Exactly solvable pieces for the spin-5/2 Heisenberg model on an eight-coordinated tetragonal net, J = (1, −1/2, 1)

Spins 5/2 sit on an infinite eight-coordinated tetragonal net. Its 3D cell has four sites (A1 to A4), and A2(−1,0,0) is A2 shifted by (−1,0,0) cells. Each cell's 16 bonds form three symmetry classes:
class 1, J₁ = 1: A1–A2, A1–A2(−1,0,0), A3–A4(0,1,−1), A3–A4(1,1,−1) (making chains)
class 2, J₂ = −1/2: A1–A3, A1–A4(0,0,−1), A2–A3(0,0,1), A2–A4 (making squares)
class 3, J₃ = 1: A1–A3(0,−1,0), A1–A3(−1,−1,0), A1–A4, A1–A4(−1,0,0), A2–A3, A2–A3(1,0,0), A2–A4(0,1,0), A2–A4(1,1,0) (making one-dimensional strands)
H = Σ J Sᵢ·Sⱼ counts each bond once, with ħ = 1. Bound the ground-state energy per site, e.

Decimal bounds are rounded outwards (lower ones down, upper ones up). Gaps and percentages come from the printed numbers.

Let cₖ be the mean of ⟨S·S⟩ over class k. The classes have 1, 1 and 2 bonds per site, so e = c₁ − (1/2)c₂ + 2c₃. An operator inequality on a small piece, averaged over its symmetry copies, constrains c₁, c₂ and c₃ in any state. Minimizing e under such constraints gives a lower bound. A piece's sites are numbered as listed, and a sum of spins shares its letter with its quantum number.

Single bonds allow −35/4 ≤ c₁, c₂, c₃ ≤ 25/4, so e ≥ −235/8, with the optimum c = (−35/4, 25/4, −35/4).

Stars.
(a) On the six-arm star {A1, A2, A4, A2(−1,0,0), A3(0,−1,0), A4(−1,0,0), A3(−1,−1,0)}, K = S₂+…+S₇ and T = S₁+K give S₁·K = (1/2)T(T+1) − (1/2)K(K+1) − 35/8, with minimum −40 at (K, T) = (15, 25/2) (next −75/2 at (14, 23/2), then −35 at (13, 21/2)). Its bonds 1–2, 1–4 (class 1) and 1–3, 1–5, 1–6, 1–7 (class 3) give 2c₁ + 4c₃ ≥ −40, which the last optimum's −105/2 violates.
By c₂ ≤ 25/4 and (a), e = (1/2)(−c₂) + (1/2)(2c₁ + 4c₃) ≥ −25/8 − 20 = −185/8, now at c = (−25/4, 25/4, −55/8).

Simplices gain nothing, as c = (−25/4, 25/4, −55/8) still satisfies the one inequality kept for these pieces: c₁ + c₂ + c₃ ≥ −51/4, from equal weights on the triangle {A1, A2, A3}.

Complete multipartite pieces.
(b) On the complete bipartite graph of 2 + 3 sites {A1, A1(1,0,0), A2, A4, A3(0,−1,0)}, K = S₁+S₂, L = S₃+S₄+S₅ and T = K+L give K·L = (1/2)T(T+1) − (1/2)L(L+1) − (1/2)K(K+1), with minimum −85/2 at (K, L, T) = (5, 15/2, 5/2) (next −39 at (5, 15/2, 7/2)). Its bonds 1–3, 2–3 (class 1) and 1–4, 1–5, 2–4, 2–5 (class 3) give 2c₁ + 4c₃ ≥ −85/2, which the last optimum's −40 satisfies.
They gain nothing, as c = (−25/4, 25/4, −55/8) still satisfies all 5 inequalities kept for these pieces. The others aren't listed here.

Pieces with weighted inner bonds.
(c) On the 7-site piece {A1, A3(0,−1,0), A3(−1,−1,0), A2, A4, A2(−1,0,0), A4(−1,0,0)}, K = S₄+S₅, L = S₆+S₇, M = S₂+S₃+K+L and T = S₁+M give 2S₁·M + S₆·S₇ + S₄·S₅ = T(T+1) − M(M+1) + (1/2)L(L+1) + (1/2)K(K+1) − 105/4, with minimum −135/2 at (K, L, M, T) = (4, 4, 13, 21/2), (4, 5, 14, 23/2) and (5, 5, 15, 25/2) (next −133/2 at (3, 4, 12, 19/2) and (3, 5, 13, 21/2)), up to swapping like groups of sites. Its bonds 1–4, 1–6 (class 1), 4–5, 6–7 (class 2) and 1–2, 1–3, 1–5, 1–7 (class 3), counted with their weights, give 4c₁ + 2c₂ + 8c₃ ≥ −135/2, which the last optimum's −135/2 just meets.
They gain nothing, as c = (−25/4, 25/4, −55/8) still satisfies all 551 inequalities kept for these pieces. The others aren't listed here.

Trial states give upper bounds.
Put A2 and A4 down and A1 and A3 up, reversing with each step along the second or third axis. Then 4 of 4, 0 of 4 and 8 of 8 bonds are antiparallel, so c = (−25/4, 25/4, −25/4) and e ≤ −175/8 = −21.875.
On each antiparallel bond, with i up and j down, now apply exp(−2iθ SˣᵢSʸⱼ), and write s = sin θ, u = cos θ. These gates commute, and a partner of spin S shortens a site's mean spin by u^(2S). Summing 2S over a site's partners gives m = 30. With g = uᵐ⁻¹, a gated bond's ⟨S·S⟩ is multiplied by gᵢgⱼ + s(gᵢ + gⱼ), and any other's by u^(2S) for each partner that its ends don't share:
  c₁ = −(25/4)u⁵⁸ − (25/2)su²⁹
  c₂ = (25/4)u⁴⁰
  c₃ = −(25/4)u⁵⁸ − (25/2)su²⁹
At s = 0.03, c ≈ (−6.45905, 6.13846, −6.45905) and e ≤ −22.4463.

Each row keeps the pieces above it, except in the last column. Gaps run from the exact fractions above to the −22.4463 of the gated state, relative to its magnitude.
pieces added | inequalities kept for these pieces (the strongest for each left side) | e ≥ | gap | e ≥ from these and single bonds
single bonds | 6 | −29.3750 | 31% | −29.3750
stars | 18 | −23.1250 | 3.0% | −23.1250
simplices | 1 | −23.1250 | 3.0% | −29.3750
complete multipartite pieces | 5 | −23.1250 | 3.0% | −24.3750
pieces with weighted inner bonds | 551 | −23.1250 | 3.0% | −23.1250
The last column also rests on:
  for complete multipartite pieces, e = (1/2)(−c₂) + (1/2)(2c₁ + 4c₃) ≥ −25/8 − 85/4 = −195/8
  for pieces with weighted inner bonds, e = (−c₂) + (1/4)(4c₁ + 2c₂ + 8c₃) ≥ −25/4 − 135/8 = −185/8
Of the inequalities kept in all rows together, 571 aren't printed above, as no bound in the table needs them.

So −23.1250 ≤ e ≤ −22.4463. The gated state leaves slack 0.1115 in c₂ ≤ 25/4 and 1.2457 in (a). Multiplied by 1/2 and 1/2, that is 8% and 92% of the gap of 0.6787. With e ≤ −22.4463, single bonds and the lettered inequalities force c₁ ≤ −1.821; c₂ ≥ 5.571; c₃ ≤ −5.285.

Varying J₃ alone also uses:
  2c₁ ≥ −15, from equal weights on the two-arm star {A1, A2, A2(−1,0,0)}
  4c₃ ≥ −55/2, from equal weights on the four-arm star {A1, A4, A3(0,−1,0), A4(−1,0,0), A3(−1,−1,0)}
The bound is then a broken line:
J₃ | optimal c | e ≥
0 to 1 | (−15/2, 25/4, −25/4) | −85/8 − (25/2)J₃
1 to 2 | (−25/4, 25/4, −55/8) | −75/8 − (55/4)J₃